Smearing bounds for a quantum plasma of four species

Point charges Z fill space on a rigid background of charge density −3/(4πr_s³), with Coulomb forces, in Hartree units. We bound the ground-state energy per particle, ε, at r_s = 0.02, 0.15, 1.5 and 10.

Species | Fixed share | Z | Mass | Statistics
A | 0.1 | 2 | 1 | Fermi, two flavours
B | 0.4 | 3 | 3 | Bose
C | 0.1 | 4 | 4 | Bose
D | 0.4 | 5 | 8 | Bose

Bounds are rounded outwards (lower ones down, upper ones up), and each species' trial energy is rounded up. Gaps come from the printed numbers.

Following Lieb and Narnhofer, smear each charge over a radius R, with a share Q(y) of it within yR. By Newton's theorem that lowers the repulsion, and with the self-energies Z²α/R added the electrostatic energy is positive. Here α = (1 + ∫₀¹Q²/y² dy)/2. The background costs ZβR²/(2r_s³) more, with β = ∫₀¹y² dQ. The best R = r_s∛(Zα/β) bounds the potential energy by −cZ^(5/3)/r_s, where c = (3/2)∛(α²β).

(a) The density ∝ y(1 + 5y²)(1 − y²) has Q = (6/7)y⁴ + (16/7)y⁶ − (15/7)y⁸, so Q²/y² = (36/49)y⁶ + (192/49)y⁸ + (76/49)y¹⁰ − (480/49)y¹² + (225/49)y¹⁴. Then 2α = 1 + 36/343 + 64/147 + 76/539 − 480/637 + 15/49 = 181568/147147, and β = 4/7 + 12/7 − 12/7 = 4/7. So ∛(α/β) = 1.026 and c ≤ 0.9021.

(b) The density ∝ (1 + 4y)(1 − y⁵)/y² has Q = (42/95)y + (84/95)y² − (7/95)y⁶ − (24/95)y⁷, so Q²/y² = 1764/9025 + (7056/9025)y + (7056/9025)y² − (588/9025)y⁵ − (168/475)y⁶ − (4032/9025)y⁷ + (49/9025)y¹⁰ + (336/9025)y¹¹ + (576/9025)y¹². Then 2α = 1 + 1764/9025 + 3528/9025 + 2352/9025 − 98/9025 − 24/475 − 504/9025 + 49/99275 + 28/9025 + 576/117325 = 89734/51623, and β = 14/95 + 42/95 − 21/380 − 56/285 = 77/228. So ∛(α/β) = 1.370 and c ≤ 0.9514.

(c) The density ∝ y²(1 + 3y)(1 − y⁶) has Q = (44/79)y⁵ + (110/79)y⁶ − (20/79)y¹¹ − (55/79)y¹², so Q²/y² = (1936/6241)y⁸ + (9680/6241)y⁹ + (12100/6241)y¹⁰ − (1760/6241)y¹⁴ − (9240/6241)y¹⁵ − (12100/6241)y¹⁶ + (400/6241)y²⁰ + (2200/6241)y²¹ + (3025/6241)y²². Then 2α = 1 + 1936/56169 + 968/6241 + 1100/6241 − 352/18723 − 1155/12482 − 12100/106097 + 400/131061 + 100/6241 + 3025/143543 = 362995949/307469106, and β = 220/553 + 165/158 − 220/1027 − 330/553 = 9075/14378. So ∛(α/β) = 0.9779 and c ≤ 0.9055.

The uniform ball has α = β = 3/5 and c = 9/10, the best of these. Here ⟨Z^(5/3)⟩ = 0.1 × 3.1748 + 0.4 × 6.2403 + 0.1 × 10.079 + 0.4 × 14.620 = 9.6695, which one radius for all would raise to ∛(⟨Z²⟩²⟨Z⟩) = ∛(15.6² × 3.8) = 9.7427. Ideal Fermi seas bound the kinetic energy by (0.1 × 0.097758)/r_s² = 0.0097758/r_s². From above, fermions take the best of a Fermi sea, a polarized one and a polarized determinant of Gaussians on a bcc lattice while bosons take a Bogoliubov state or a bcc crystal of Gaussians. The species are either mixed but independent, or apart in neutral domains, and the table has each one's energy per particle.

r_s | 0.02 | 0.15 | 1.5 | 10
ε ≥, uniform balls of one radius | −414.0 | −58.03 | −5.842 | −0.8768
ε ≥, (a) | −411.8 | −57.72 | −5.811 | −0.8722
ε ≥, (b) | −435.6 | −60.90 | −6.129 | −0.9199
ε ≥, (c) | −413.4 | −57.94 | −5.833 | −0.8755
ε ≥, uniform balls with R ∝ ∛Z | −410.7 | −57.59 | −5.798 | −0.8702
A mixed | 217.2 (sea) | 0.72 (sea) | −0.446 (crystal) | −0.0912 (crystal)
B mixed | −63.3 (Bogoliubov) | −11.10 (crystal) | −2.079 (crystal) | −0.3540 (crystal)
C mixed | −78.9 (Bogoliubov) | −20.04 (crystal) | −2.577 (crystal) | −0.4109 (crystal)
D mixed | −229.6 (crystal) | −55.69 (crystal) | −6.580 (crystal) | −1.0283 (crystal)
ε ≤, mixed | −103.3 | −28.64 | −3.765 | −0.6031
A apart | 1667.5 (sea) | 21.24 (sea) | −0.738 (crystal) | −0.2171 (crystal)
B apart | −89.0 (Bogoliubov) | −14.01 (Bogoliubov) | −2.909 (crystal) | −0.5116 (crystal)
C apart | −158.8 (Bogoliubov) | −34.46 (crystal) | −5.201 (crystal) | −0.8556 (crystal)
D apart | −247.8 (Bogoliubov) | −66.83 (crystal) | −8.086 (crystal) | −1.2709 (crystal)
ε ≤, apart | 16.2 | −33.65 | −4.991 | −0.8202
best gap/(0.9⟨Z^(5/3)⟩/r_s) | 71% | 41% | 14% | 5.7%